Four estimates tested against bounds for a lattice exciton on an open chain of four sites

The bonds ⟨ij⟩ are 1–2, 2–3, 3–4. An electron hops with amplitude −t and a hole with −t′. They have energy U on the same site and V on bonded sites. On which side of the lowest eigenvalue E₀ do the usual estimates from three moments of a state φ fall?
  (a) t = 1; t′ = 1; U = −3; V = 0; φ is spread over all configurations
  (b) t = 1; t′ = 2; U = −2; V = 0; φ is built from a configuration of lowest energy

Bounds are rounded outwards (lower ones down, upper ones up), while estimates and Ritz values are rounded to the nearest. Percentages come from the rounded numbers as printed.

(a) Let ψ depend on the particles' sites, in the order named. No off-diagonal element is positive, so by Perron–Frobenius some ground state is nonnegative and has every symmetry. Up to the site permutation (1 4)(2 3), the amplitudes (with their weights) are ψ₁ on [1,1] (2), ψ₂ on [1,2] (2), ψ₃ on [1,3] (2), ψ₄ on [1,4] (2), ψ₅ on [2,1] (2), ψ₆ on [2,2] (2), ψ₇ on [2,3] (2), ψ₈ on [2,4] (2). The weight w counts the configurations that share an amplitude. H is symmetric for the squared norm Σ wψ², and ⟨H⟩ = Σ wψ(Hψ)/Σ wψ². On the amplitudes, H acts as
  (Hψ)₁ = −3ψ₁ − ψ₂ − ψ₅
  (Hψ)₂ = −ψ₁ − ψ₃ − ψ₆
  (Hψ)₃ = −ψ₂ − ψ₄ − ψ₇
  (Hψ)₄ = −ψ₃ − ψ₈
  (Hψ)₅ = −ψ₁ − ψ₆ − ψ₈
  (Hψ)₆ = −ψ₂ − ψ₅ − 3ψ₆ − 2ψ₇
  (Hψ)₇ = −ψ₃ − 2ψ₆ − ψ₈
  (Hψ)₈ = −ψ₄ − ψ₅ − ψ₇

φ = (1, 1, 1, 1, 1, 1, 1, 1) has Hφ = (−5, −3, −3, −2, −3, −7, −4, −3) and H²φ = (21, 15, 9, 6, 15, 35, 20, 9). Its means of H, H² and H³ are −60/16, 260/16, −1172/16, so its energy is η = −15/4, with variance σ² = 35/16 and third central moment κ = 131/32. In the span of φ and Hφ, the Ritz values are η + y ± √(y² + σ²) with y = κ/(2σ²), here −197/70 ± √(17161/19600 + 35/16) ≈ −4.564, −1.064, and φ's squared overlap with the lower state is p = [1 + y/√(y² + σ²)]/2 ≈ 0.767.

For any positive ψ, the lowest level is a weighted average of the entry-by-entry ratios Hψ/ψ, as the overlap of ψ with that nonnegative ground state shows. So the least ratio is a lower bound (Barta), while ⟨H⟩ is an upper bound. ψ = (14, 12, 7, 3, 12, 35, 18, 7) gives Hψ = (−66, −56, −33, −14, −56, −165, −84, −33), with ratios of about −4.71, −4.67, −4.71, −4.67, −4.67, −4.71, −4.67, −4.71. The least gives E₀ ≥ −33/7 ≥ −4.7143, and ⟨H⟩ = (−1848 − 1344 − 462 − 84 − 1344 − 11550 − 3024 − 462)/(392 + 288 + 98 + 18 + 288 + 2450 + 648 + 98) ≤ −4.7004.

Hence −4.7143 ≤ E₀ ≤ −4.7004, a gap of 0.82% of the trial energy's depth below the best unsymmetrized configuration (at −3). Numerically (uncertified) E₀ ≈ −4.7005, so the lower bound has over 99% of the slack.

Set against that enclosure, the estimates from φ (with the Ritz values and p unrounded) are
  Weinstein, η − σ: −5.229, below E₀
  Temple, η − σ²/(β − η) with the upper Ritz value for β: −4.564, above E₀
  Davidson, which multiplies the lower Ritz value's gain on η by 2 − p: −4.754, below E₀
  connected moments, η − σ⁴/κ: −4.919, below E₀
Temple's formula has returned the lower Ritz value, an upper bound: it needs a β that is at most the second level.

(b) Now
  (Hψ)₁ = −2ψ₁ − 2ψ₂ − ψ₅
  (Hψ)₂ = −2ψ₁ − 2ψ₃ − ψ₆
  (Hψ)₃ = −2ψ₂ − 2ψ₄ − ψ₇
  (Hψ)₄ = −2ψ₃ − ψ₈
  (Hψ)₅ = −ψ₁ − 2ψ₆ − ψ₈
  (Hψ)₆ = −ψ₂ − 2ψ₅ − 2ψ₆ − 3ψ₇
  (Hψ)₇ = −ψ₃ − 3ψ₆ − 2ψ₈
  (Hψ)₈ = −ψ₄ − ψ₅ − 2ψ₇

φ = (1, 0, 0, 0, 0, 0, 0, 0) has Hφ = (−2, −2, 0, 0, −1, 0, 0, 0) and H²φ = (9, 4, 4, 0, 2, 4, 0, 1). Its means of H, H² and H³ are −4/2, 18/2, −56/2, so η = −2, with σ² = 5 and κ = 10. The Ritz values are −1 ± √(1 + 5) ≈ −3.449, 1.449, and p ≈ 0.704.

ψ = (22, 26, 21, 12, 28, 57, 42, 22) gives Hψ = (−124, −143, −118, −64, −158, −322, −236, −124), with ratios of about −5.64, −5.5, −5.62, −5.33, −5.64, −5.65, −5.62, −5.64. The least gives E₀ ≥ −322/57 ≥ −5.6492, and ⟨H⟩ = (−5456 − 7436 − 4956 − 1536 − 8848 − 36708 − 19824 − 5456)/(968 + 1352 + 882 + 288 + 1568 + 6498 + 3528 + 968) ≤ −5.6204.

Hence −5.6492 ≤ E₀ ≤ −5.6204, a gap of 0.80% of the trial energy's depth below the best unsymmetrized configuration (at −2). Numerically E₀ ≈ −5.6212, so the lower bound has 97% of the slack.

Set against that enclosure, the estimates from φ (with the Ritz values and p unrounded) are
  Weinstein: −4.236, above E₀
  Temple: −3.449, above E₀
  Davidson: −3.878, above E₀
  connected moments: −4.500, above E₀
Weinstein's interval η ± σ always holds some level, but here not the lowest.